The Sc–Cl midpoint density in ScCl from energy bounds alone

ScCl has a bond of 2.23 Å, with z pointing from Sc to Cl. Ĥ is the Coulomb Hamiltonian of 8 electrons (30 more are frozen) in 9 orbitals: 10σ² 4π⁴ 11σ² of Hartree–Fock (RHF) in def2-TZVP, and the 5 virtual combinations closest to the MINAO space. Its rounded integrals define a finite-basis problem, not the continuum one. Energies are in mEh, with totals counted from E(RHF) = −1219.306 Eh. The Fock levels are 10σ −493 (91% on Cl), 4π −457 (95% on Cl), 11σ −245 (99% on Sc), 1δ 84 (100% on Sc), 5π 109 (95% on Sc) and 12σ 121 (86% on Sc). Percentages are uncertified weights of orbitals on atoms and, below, of vectors in excitations i → a of the RHF determinant (only the largest are listed).

ψ is the lowest of 1380 ¹A₁ states (in C₂v), and A is the Sc–Cl midpoint density, the density of all electrons halfway between those nuclei (in a₀⁻³). Operators are projected on these states. Enclose ⟨A⟩ in ψ from the concavity of the lowest energy of Ĥ + λA, using a sharp floor under the second level and these trial states, found anew at each λ in fixed orbitals: configuration interaction truncated by excitation rank. Bounds are rounded outwards. Widths are taken from the printed bounds; other table entries, intermediate steps and diagnostics use unrounded values.

As exceptions, the worked example's bounds on ⟨A⟩, its δ, each λ* and ratios quoted in the text come from the printed numbers. The Ritz bound U is rounded up, and Temple's L down.

Shell by shell, RHF gives 0.03512 (frozen electrons) + 2×0.03039 (10σ) + 2×0.00238 (11σ) ≈ 0.1007. A's spectrum lies between A₋ = 0.0351 and A₊ = 0.1182. With ψ as a trial state, the lowest ¹A₁ level of Ĥ + λ(A − 0.101) obeys E₀(λ) ≤ E₀(0) + λ(⟨A⟩ − 0.101). So ⟨A⟩ is enclosed by a Ritz bound U ≥ E₀(0) and Temple's L = E − σ²/(β − E) ≤ E₀(±λ), where E and σ are a trial state's mean energy and spread. β is the second level (at λ = 0, 90% 11σ → 1δ) rounded down, and is proved by an untimed Cholesky factorization after lifting the lowest state. λ is in mEh per a₀⁻³.

CISDTQ5 (1125 functions) has U = −17.0593. At λ = 200, L = −17.05272 − 1.2387²/(9 + 17.05272) ≈ −17.1117, so ⟨A⟩ ≥ 0.101 + (−17.1117 + 17.0593)/200 ≈ 0.1007. At λ = −200, L = −17.17356 − 1.1627²/(12 + 17.17356) ≈ −17.2199, so ⟨A⟩ ≤ 0.101 + (−17.0593 + 17.2199)/200 ≈ 0.1019.
λ | E | σ | β | L | ⟨A⟩
−1000 | −18.6097 | 1.02 | 17 | −18.6389 | ≤ 0.1026
−500 | −17.5355 | 1.11 | 14 | −17.5745 | ≤ 0.1021
−200 | −17.1736 | 1.16 | 12 | −17.2199 | ≤ 0.1019
−100 | −17.1034 | 1.18 | 11 | −17.1531 | ≤ 0.1020
−50 | −17.0781 | 1.19 | 11 | −17.1286 | ≤ 0.1024
0 | −17.0594 | 1.20 | 10 | −17.1127 | –
50 | −17.0474 | 1.21 | 10 | −17.1016 | ≥ 0.1001
100 | −17.0423 | 1.22 | 9 | −17.0994 | ≥ 0.1005
200 | −17.0527 | 1.24 | 9 | −17.1117 | ≥ 0.1007
500 | −17.2560 | 1.30 | 6 | −17.3284 | ≥ 0.1004
1000 | −18.2127 | 1.40 | 1 | −18.3144 | ≥ 0.0997

Summed over excited states, the uncertified curvature −E₀″(0) is χ = 2×0.0103²/292 (63% 4π → 5π) + 2×0.00945²/377 (34% 4π 11σ → 1δ 5π) + 2×0.00775²/379 (58% 4π 11σ → 1δ 5π) + 2×0.00755²/403 (41% 10σ 11σ → 1δ²) + … ≈ 2.69×10⁻⁶. If the uncertainty δ = U − L(0) = 0.0534 and χ stayed constant, ±λ would give a width of 2δ/λ + χλ, which is least, 0.0011, at λ* = √(0.1068/(2.69×10⁻⁶)) ≈ 200. Of the actual 0.0012, rounding aside, about 51% comes from curvature, 49% from the errors of L and the rest from the error of U.

For each trial space, trying round λ in a range set by λ*, the excitation gap and A's spread, and with the width in units of 0.000643, the distance from RHF's 0.100663 to the uncertified true 0.101306:
trial | dimension | ms each | δ | λ* | best λ tried | lower | upper | width
RHF | 1 | <0.1 | 1000 | 27000 | 500, −2000 | A₋ | A₊ | 130
CISD | 68 | 0.5 | 82 | 7800 | 1000, −2000 | A₋ | A₊ | 130
CISDT | 280 | 4 | 4.4 | 1800 | 1000, −2000 | 0.093 | 0.106 | 20
CISDTQ | 723 | 41 | 1.1 | 900 | ±1000 | 0.0982 | 0.1034 | 8.1
CISDTQ5 | 1125 | 150 | 0.053 | 200 | ±200 | 0.1007 | 0.1019 | 1.9
CISDTQ56 | 1334 | 320 | 0.00027 | 14 | ±10 | 0.101266 | 0.101347 | 0.13

From CISDTQ5 to CISDTQ56, δ shrinks 200-fold and the width 15-fold. The RHF value, 0.1006626, is first excluded by CISDTQ5, and CISDTQ56 proves that correlation in this space raises ⟨A⟩ by 0.000603 to 0.000685 a₀⁻³. Of the uncertified shift, 0.000643, changes of occupation (chiefly 4π −0.013, 11σ −0.064, 1δ +0.037, 5π +0.014 and 12σ +0.035) supply −0.000119. The other 0.000762 is off-diagonal, A_pq times the density matrix, with its largest terms from 10σ–12σ (2×0.0163×0.0183 ≈ 0.00060), 11σ–12σ (2×0.00456×0.0449 ≈ 0.00041) and 10σ–11σ (2×0.00851×(−0.0143) ≈ −0.00024).

Varying Sc–Cl, with new orbitals, CISDTQ56 gives:
Sc–Cl | RHF value | β − U | δ | λ | lower | upper
2.00 Å | 0.15736 | 43 | 0.00014 | ±10 | 0.157606 | 0.157673
2.23 Å | 0.10066 | 27 | 0.00027 | ±10 | 0.101266 | 0.101347
2.50 Å | 0.06131 | 16 | 0.00024 | ±20 | 0.062142 | 0.062203
2.70 Å | 0.04285 | 10 | 0.00017 | ±20 | 0.043778 | 0.043823

So ⟨A⟩ falls at each step from 2.00 Å to 2.70 Å.